Frustrating spins 1/2 on a sawtooth ring of 6 triangles

All 12 sites have spin s = 1/2. H = Σ J Sᵢ·Sⱼ over 18 bonds:
J = 1 on 1–3, 1–12, 2–3, 3–4, 3–5, 5–6, 6–7, 7–9, 8–9, 9–10, 9–11, 11–12
J = x on 1–2, 1–11, 4–5, 5–7, 7–8, 10–11
As x rises from 0, bound the first point x* at which the ground state's total spin changes.

Bounds are rounded outwards (lower ones down, upper ones up), and the intercepts and slopes of the states' lines are rounded up. Percentages come from the printed bounds.

Write H = A + xB. For x ≤ 0, Lieb–Mattis applies to the sublattices {1,2,4,5,7,8,10,11} and {3,6,9,12}, of spins 8×1/2 = 4 and 4×1/2 = 2, so S = 2. Let E be the lowest energy with S = 2, and F that of the other 6 sectors. Certified diagonalization (<0.1 s) gives, at x = 0:
S | multiplets | energy ≥ | slope ⟨B⟩ ≤
0 | 132 | −4.260 | 0.536
1 | 297 | −4.555 | 0.976
2 | 275 | −4.733 | 1.262
3 | 154 | −3.586 | 1.251
4 | 54 | −2.180 | 1.348
5 | 11 | 0.381 | 1.486
The one sector left out has energy ≥ 2.999.

Split B into solvable pieces, with S(…) summing spins:
  0.5 S₁·S(2,11) ≥ −0.5×(1/2)×(1 + 1) = −0.5; likewise S₅·S(4,7), S₇·S(5,8) and S₁₁·S(1,10)
  0.5 S₁·S₂ ≥ −0.5×(1/2)×(1/2 + 1) = −0.375; likewise S₄·S₅, S₇·S₈ and S₁₀·S₁₁
Pairs in several pieces get their full J: 2×0.5 = 1 on 1–2, 1–11 (and pairs equivalent by symmetry). So B ≥ −4×0.5 − 4×0.375 = −3.5. By Weyl, F ≥ −4.555 − 3.5x while E's state at x = 0 gives E ≤ −4.732 + 1.262x, so x* ≥ 0.177/4.762 ≥ 0.0371.

E and F are concave, so they lie above their chords and below their states' lines ⟨A⟩ + x⟨B⟩. The spin holds while one of E's lines is under F's chords, and has changed once one of F's lines is under E's chords. A coarse scan first finds the spin changed at x = 1, so start there.
x = 1: E ≥ −3.83 with line −2.552 − 1.276x, and F ≥ −4.501 (S = 0) with line −2.999 − 1.5x.
  −4.732 + 1.262x minus F's chord is −0.177 at 0 and 1.031 at 1, so x* ≥ 1×0.177/1.208 ≥ 0.14.
  −2.999 − 1.5x minus E's chord is 1.734 at 0 and −0.669 at 1, so x* ≤ 1×1.734/2.403 ≤ 0.73.
x = 0.5: E ≥ −4.134 with line −4.691 + 1.116x, and F ≥ −4.119 (S = 1) with line −4.465 + 0.693x.
  [0, 0.5] is safe: at worst, at 0.5, −4.133 < −4.119.
  −4.691 + 1.116x minus F's chord is −0.014 at 0.5 and 0.926 at 1, so x* ≥ 0.5 + 0.5×0.014/0.94 ≥ 0.50.
  −2.999 − 1.5x minus E's chord is 0.385 at 0.5 and −0.669 at 1, so x* ≤ 0.5 + 0.5×0.385/1.054 ≤ 0.69.
x = 0.6: E ≥ −4.025 with line −4.665 + 1.069x, and F ≥ −4.117 (S = 0) with line −3.916 − 0.334x.
  −4.691 + 1.116x minus F's chord is −0.014 at 0.5 and 0.0956 at 0.6, so x* ≥ 0.5 + 0.1×0.014/0.1096 ≥ 0.512.
  −3.916 − 0.334x minus E's chord is 0.051 at 0.5 and −0.0914 at 0.6, so x* ≤ 0.5 + 0.1×0.051/0.1424 ≤ 0.536.
x = 0.52: E ≥ −4.1115 with line −4.6871 + 1.1071x, and F ≥ −4.1053 (S = 1) with line −4.4522 + 0.6673x.
  [0.5, 0.52] is safe: at worst, at 0.52, −4.111 < −4.106.
  −4.6871 + 1.1071x minus F's chord is −0.006108 at 0.52 and 0.09416 at 0.6, so x* ≥ 0.52 + 0.08×0.006108/0.100268 ≥ 0.524.
x = 0.54: E ≥ −4.0894 with line −4.6822 + 1.098x, and F ≥ −4.1021 (S = 0) with line −4.0181 − 0.1554x.
  −4.6871 + 1.1071x minus F's chord is −0.006108 at 0.52 and 0.012834 at 0.54, so x* ≥ 0.52 + 0.02×0.006108/0.018942 ≥ 0.5264.
  −4.0181 − 0.1554x minus E's chord is 0.012592 at 0.52 and −0.012616 at 0.54, so x* ≤ 0.52 + 0.02×0.012592/0.025208 ≤ 0.5300.
x = 0.528: E ≥ −4.1027 with line −4.6852 + 1.1035x, and F ≥ −4.1004 (S = 0) with line −4.0356 − 0.1225x.
  [0.52, 0.528] is safe: at worst, at 0.528, −4.102 < −4.101.
  −4.6852 + 1.1035x minus F's chord is −0.002152 at 0.528 and 0.01279 at 0.54, so x* ≥ 0.528 + 0.012×0.002152/0.014942 ≥ 0.5297.

So 0.5297 ≤ x* ≤ 0.5300. The width is 0.057% of the lower end, and Weyl's bound reached 7.0% of that end. To first order in x, S = 1 would cross at (−4.555 + 4.733)/(1.262 − 0.976) ≈ 0.622. Classical spins start to cant near 0.500. Further diagonalization finds a ground state with S = 0 at x = 0.532, 1, 1.5, 2, 3, 5 and 10.